Ground state of a quantum graph with one independent loop and nine Dirichlet ends

The wires are AB, AC, BE, CD, DF, EI, FG, FI, GH, AO, BO, CO, DO, EO, GO, HO, HO, IO of length 1. On each, the Hamiltonian is −d²/dx². At an end marked O, ψ = 0. At the vertices A to I, ψ is continuous and its outgoing slopes add up to zero. Bound the lowest level λ₁.

Bounds are rounded outwards (lower ones down, upper ones up), and the tabulated energies are rounded up. Gaps come from the printed bounds.

The total length is 18, and every point has two routes to O that share no wire, so rearrangement onto an interval gives λ₁ ≥ π²/324 ≥ 0.0304.

The torsion function w solves −w″ = 1. Its vertex values, named after the vertices, obey Σ(own − neighbour's)/ℓ = Σℓ/2, summed over a vertex's wires, of lengths ℓ:

6A − 2B − 2C = 3
−2A + 6B − 2E = 3
−2A + 6C − 2D = 3
−2C + 6D − 2F = 3
−2B + 6E − 2I = 3
−2D + 6F − 2G − 2I = 3
−2F + 6G − 2H = 3
−2G + 6H = 3
−2E − 2F + 6I = 3

So (A, B, C, D, E, F, G, H, I) = (600, 600, 621, 684, 621, 852, 609, 396, 684)/386.

wire | ℓ | w, with x from the first end | maximum | ∫w | ∫w²
AB | 1 | 300/193 + x/2 − x²/2 | 1.679 at x = 1/2 | 1.638 | 2.6836
AC | 1 | 300/193 + 107x/193 − x²/2 | 1.708 at x = 107/193 | 1.665 | 2.7737
BE | 1 | 300/193 + 107x/193 − x²/2 | 1.708 at x = 107/193 | 1.665 | 2.7737
CD | 1 | 621/386 + 128x/193 − x²/2 | 1.829 at x = 128/193 | 1.774 | 3.1498
DF | 1 | 342/193 + 361x/386 − x²/2 | 2.209 at x = 361/386 | 2.073 | 4.3144
EI | 1 | 621/386 + 128x/193 − x²/2 | 1.829 at x = 128/193 | 1.774 | 3.1498
FG | 1 | 426/193 − 25x/193 − x²/2 | 2.2073 at F | 1.976 | 3.9383
FI | 1 | 426/193 + 25x/386 − x²/2 | 2.209 at x = 25/386 | 2.073 | 4.3144
GH | 1 | 609/386 − 10x/193 − x²/2 | 1.578 at G | 1.385 | 1.9454
AO | 1 | 300/193 − 407x/386 − x²/2 | 1.554 at A | 0.861 | 0.9433
BO | 1 | 300/193 − 407x/386 − x²/2 | 1.554 at B | 0.861 | 0.9433
CO | 1 | 621/386 − 214x/193 − x²/2 | 1.609 at C | 0.888 | 1.0052
DO | 1 | 342/193 − 491x/386 − x²/2 | 1.772 at D | 0.969 | 1.2027
EO | 1 | 621/386 − 214x/193 − x²/2 | 1.609 at E | 0.888 | 1.0052
GO | 1 | 609/386 − 208x/193 − x²/2 | 1.578 at G | 0.872 | 0.9695
HO | 1 | 198/193 − 203x/386 − x²/2 | 1.026 at H | 0.596 | 0.4447
HO | 1 | 198/193 − 203x/386 − x²/2 | 1.026 at H | 0.596 | 0.4447
IO | 1 | 342/193 − 491x/386 − x²/2 | 1.772 at I | 0.969 | 1.2027

For a positive function, the least value of −w″/w is a lower bound (Barta), so λ₁ ≥ 1/max w ≥ 0.4526. As a trial state, w gives λ₁ ≤ ∫w/∫w² ≈ 23.52/37.20, at most 0.6323.

Grounding one more vertex (ψ = 0 there) gives a lowest level of at most λ₂. The new torsion function peaks at 2.067 for A, 2.067 for B, 1.935 for C, 1.581 for D, 1.935 for E, 1.510 for F, 13/8 for G, 2.042 for H and 1.581 for I. With F grounded it has A = 18/13, B = 18/13, C = 33/26, D = 12/13, E = 33/26, G = 3/4, H = 3/4, I = 12/13 and peaks on AB, so Barta gives λ₂ ≥ 0.662.

With more digits, the energy of w is 23.522/37.204 ≈ 0.6322, and its variance is 18/37.204 − 0.6322² ≈ 0.0841. Temple's bound is 0.6322 − 0.0841/(0.662 − 0.6322), which leaves nothing. Each further step solves −v″ = w and replaces w by v. The table gives its energy and variance, and Temple's bound both with λ₂ ≥ 0.662 and with λ₂ ≥ 1.06, which an exact count of levels proves.

step | upper | variance | lower, with 0.662 | with 1.06 | smaller gap/upper | time so far
1 | 0.6323 | 0.0841 | no bound | 0.4356 | 31% | <1 ms
2 | 0.6161 | 0.002002 | 0.5724 | 0.6115 | 0.75% | 2 ms
3 | 0.6145634 | 0.00024652 | 0.60936 | 0.61400 | 0.092% | 4 ms
4 | 0.614338 | 4.114×10⁻⁵ | 0.613474 | 0.614245 | 0.015% | 7 ms